7 repelling beads joined by 10 springs

Classical beads a to g move in a plane. Each of the springs ab, ac, bc, be, bg, cd, de, ef, eg, fg has the energy r²/2, and each of the 21 pairs of beads adds 1/r, r being their distance. Springs can cross. Enclose the lowest energy E₀.

Bounds are rounded outwards (lower ones down, upper ones up), the best c down, and energies in other dimensions up. Gaps come from the printed bounds.

For any w > 0, 1/r ≥ m(w) − wr²/2 with m = (3/2)w^(1/3), and equality at w = 1/r³. Giving each pair a weight w leaves Σ m(w) plus a quadratic form in the positions, with the matrix Ω = L − L(w), where L is the springs' graph Laplacian and L(w) that of the weights. So Ω ⪰ 0 proves E₀ ≥ Σ m(w).

Equal weights. The degrees are 2, 4, 3, 2, 4, 2, 3, and det(λ − L) = λ(λ⁶ − 20λ⁵ + 159λ⁴ − 638λ³ + 1348λ² − 1402λ + 553). Its lowest nonzero root, 1.0133, must cover the eigenvalue 7w of L(w), so w = 0.1447 (rounded down) and E₀ ≥ 16.53.

Paths. There are 10, 9, 2 pairs at graph distances D = 1, 2, 3. Try w = c/D³. By Cauchy–Schwarz a pair's r² is at most D times the sum of r² along a shortest path, so it loads each spring there by c/D², shared equally among such paths. The loads, divided by c, are
de: 1 + 3/4 + (1/3)/9 = 1.787
be bg: 1 + (5/2)/4 + (5/6)/9 = 1.7176
ab: 1 + 2/4 + 1/9 = 1.6111
bc: 1 + 2/4 + (2/3)/9 = 1.5741
cd: 1 + 2/4 + (1/3)/9 = 1.537
ef: 1 + (3/2)/4 + (7/6)/9 = 1.5046
ac eg: 1 + 1/4 = 1.25
fg: 1 + (1/2)/4 + (5/6)/9 = 1.2176
Loads up to 1 keep Ω ⪰ 0, so c ≈ 0.5596. The unrounded c gives m ≈ 1.2361, 0.6180, 0.4120 and E₀ ≥ 18.74. Testing Ω directly allows c = 0.6433, for 19.63.

Free weights. E is convex in the Gram matrix of the beads, so its minimum in 6 dimensions is easy to find, and its unrounded distances give the best w, here rounded down.
pairs | D | r | w | m
ab | 1 | 1.194 | 0.587 | 1.25595
ac | 1 | 1.066 | 0.826 | 1.40740
bc | 1 | 1.156 | 0.648 | 1.29802
be | 1 | 1.218 | 0.552 | 1.23047
bg | 1 | 1.238 | 0.526 | 1.21084
cd | 1 | 1.196 | 0.584 | 1.25380
de | 1 | 1.286 | 0.47 | 1.16625
ef | 1 | 1.179 | 0.609 | 1.27144
eg | 1 | 1.018 | 0.947 | 1.47302
fg | 1 | 1.058 | 0.843 | 1.41699
ad | 2 | 2.198 | 0.0942 | 0.68251
ae | 2 | 2.342 | 0.0778 | 0.64035
ag | 2 | 2.391 | 0.0731 | 0.62719
bd | 2 | 1.630 | 0.231 | 0.92037
bf | 2 | 2.113 | 0.106 | 0.70989
ce | 2 | 1.797 | 0.172 | 0.83419
cg | 2 | 2.297 | 0.0824 | 0.65273
df | 2 | 2.408 | 0.0716 | 0.62287
dg | 2 | 2.214 | 0.0921 | 0.67740
af | 3 | 3.307 | 0.0276 | 0.45331
cf | 3 | 2.946 | 0.0391 | 0.50912
Ω has the diagonal 0.314, 1.35, 0.649, 0.457, 1.172, 0.304, 0.436, and exact elimination finds only the positive pivots 0.314, 0.807, 0.135, 0.185, 0.005, 0.004. So E₀ ≥ 20.3141. Weights of 14 digits (<0.01 s) give 20.318907, and with the best of 150 descents in 2D,
20.318907 ≤ E₀ ≤ 20.318908.

Relative to the upper bound, the gap is 19% with equal weights, 7.8% with paths, 3.4% with the best c and under 0.0001% with free weights. The relaxed optimum spans 2 dimensions (numerically), with Σx² = 8.08, 2.71 along its principal axes. In 1D the best found is 23.132.